A donor in an oblate valley

The masses along x, y and z are 1, 1 and 0.5. In effective atomic units H = ½p_x² + ½p_y² + p_z² − 1/r. Enclose E, the second level with L_z = m = 2 and even parity under z → −z, in the 3D continuum.

Bounds are rounded outwards (lower ones down, upper ones up), and each ε up to which W ≥ 0 is proved is rounded down. Gaps and percentages come from the printed numbers.

Lowering every inverse mass to 1 leaves a Coulomb level with n = 4, so E ≥ −1/(2·1·4²) ≥ −0.03125.

To prove E ≥ ε, show that H − ε has at most one negative eigenvalue. For a share t of the kinetic energy, write H − ε = [t(p² + λ²)/2 − 1/r] + W. The bracket is diagonal in the Sturmians, which are Coulomb functions with the common exponent λ and ⟨1/r⟩ = 1. Its entries are tλn − 1, with n = radial nodes + ℓ + 1, so only the first few are negative. W is a sum of squares ‖Xψ‖². Projecting each Xψ on a few Sturmians can only lower it, and leaves a finite matrix (Bazley–Fox).

Take t = 1, λ = 0.24 and ε = −0.02881, so that W = 0.5p_z² + 0.00001. Drop the last term, which is positive. Let c₁ to c₁₂ be ψ's coefficients on (nℓ) = 3d, 4d, 5d, 5g, 6d, 6g, 7d, 7g, 7i, 8d, 8g, 8i. The bracket is nonnegative on all others, and on these it gives
  −0.28c₁² − 0.04c₂² + 0.2c₃² + 0.2c₄² + 0.44c₅² + 0.44c₆² + 0.68c₇² + 0.68c₈² + 0.68c₉² + 0.92c₁₀² + 0.92c₁₁² + 0.92c₁₂².
Projected on n ≤ 7, the term in p_z² adds
  0.05127(c₁ + (23√6/141)c₂ − 0.02321c₃ − 1.474c₄ − (4√14/329)c₅ − 0.5595c₆ − (√14/47)c₇ − 0.2783c₈ − (5√7/329)c₁₀ − 0.1193c₁₁)²
  + 0.05872(c₂ + (3√14/23)c₃ + (√42/69)c₄ − (4√21/161)c₅ − 1.400c₆ − (√21/23)c₇ − (√2310/69)c₈ − (5√42/322)c₁₀ − 0.2985c₁₁)²
  + 0.06261(c₃ + (√3/9)c₄ + (5√6/28)c₅ + (√30/42)c₆ − (√6/6)c₇ − (√165/9)c₈ − (5√3/42)c₁₀ − (√165/21)c₁₁)²
  + 0.1256(c₄ + (3√10/35)c₆ − (√55/55)c₈ − 1.223c₉ − (3√55/385)c₁₁ − 0.3269c₁₂)²
  + 0.05510(c₅ + (2√5/15)c₆ − (√2/3)c₁₀ − (2√110/15)c₁₁)²
  + 0.1200(c₆ − (√22/22)c₁₁ − (4√11/11)c₁₂)².
The sum has the diagonal −0.229, 0.0269, 0.277, 0.440, 0.508, 0.706, 0.693, 0.842, 0.868, 0.936, 1.06, 1.11. Eliminating c₁₂ down to c₁ gives the pivots 1.11, 1.06, 0.934, 0.866, 0.837, 0.690, 0.679, 0.497, 0.406, 0.258, 0.0095, −0.261. With only one negative pivot, E ≥ −0.02881.

Now every square is projected on n ≤ N + 1 and ℓ ≤ max ℓ + 1. The upper bound is Rayleigh–Ritz's on n ≤ N, with its own λ, and both are checked in interval arithmetic.
N | max ℓ | functions | λ | t | lower | upper | gap/binding | seconds, given λ
4 | 3 | 2 | 0.25 | 0.92 | −0.02897 | −0.0270 | 0.070 | 0.04
5 | 4 | 4 | 0.25 | 0.91 | −0.02859 | −0.02751 | 0.038 | 0.04
7 | 6 | 9 | 0.3 | 0.62 | −0.028188 | −0.028077 | 0.0039 | 0.04
9 | 8 | 16 | 0.3 | 0.62 | −0.0281331 | −0.0281199 | 4.7e-4 | 0.05
12 | 11 | 30 | 0.4 | 0.35 | −0.02812344 | −0.02812292 | 1.8e-5 | 0.04
16 | 12 | 54 | 0.4 | 0.35 | −0.028123138 | −0.0281230866 | 1.8e-6 | 0.05
22 | 14 | 98 | 0.5 | 0.22 | −0.0281230911 | −0.0281230892 | 6.8e-8 | 0.06
The binding energy obeys 0.0281230892 ≤ −E ≤ 0.0281230911, and relative gaps use its lower end. The earlier lower bounds fall short of the best upper one by 11% (heaviest mass) and 2.4% (the worked projection).

At N = 12 and ε = −0.02812344, W = 0.325(p_x² + p_y²) + 0.825p_z² + 0.00012344. Without the term in p_x² + p_y², the bound is −0.067; without p_z², the bound is −0.0364.

Keeping only the lowest angular momenta, at N = 12 and the same λ, with t searched afresh:
max ℓ | its weight in ψ at N = 22 (uncertified) | lower | upper
2 | 0.9819 | −0.0297 | −0.02734
4 | 0.0175 | −0.028172 | −0.028082
6 | 5.5e-4 | −0.0281249 | −0.0281212
8 | 1.8e-5 | −0.02812348 | −0.02812287

At N = 12 and λ = 0.4, a small t leaves more Sturmians with tλn < 1, and a large t makes W ≥ 0 fail sooner:
t | 1/(tλ) | W ≥ 0 is proved up to ε = | lower
0.03 | 83.3 | −0.00240 | none found
0.09 | 27.8 | −0.00720 | none found
0.2 | 12.5 | −0.01600 | −0.02812375
0.35 | 7.14 | −0.02800 | −0.02812344
0.67 | 3.73 | −0.05360 | −0.0537

The best Ritz function's moments (uncertified) are ⟨1/r⟩ ≈ 0.0562, ⟨x² + y²⟩ ≈ 512, ⟨z²⟩ ≈ 108, ⟨p_x² + p_y²⟩ ≈ 0.0470 and ⟨p_z²⟩ ≈ 0.00460.

Other levels, bounded the same way:
sector | level | lower | upper | level − E ≥ | ≤
m = 0, even in z | 1 | −0.390903 | −0.390879 | −0.362780 | −0.362755
m = 0, odd in z | 1 | −0.080815 | −0.080808 | −0.052692 | −0.052684
m = 1, even in z | 1 | −0.107280 | −0.107279 | −0.079157 | −0.079155
m = 2, even in z | 1 | −0.049708 | −0.049706 | −0.021585 | −0.021582

Varying the mass along z:
mass along z | binding at least | at most
0.15 | 0.022327 | 0.022328
0.35 | 0.026457 | 0.026458
0.5 | 0.028123 | 0.028124
0.7 | 0.029654 | 0.029655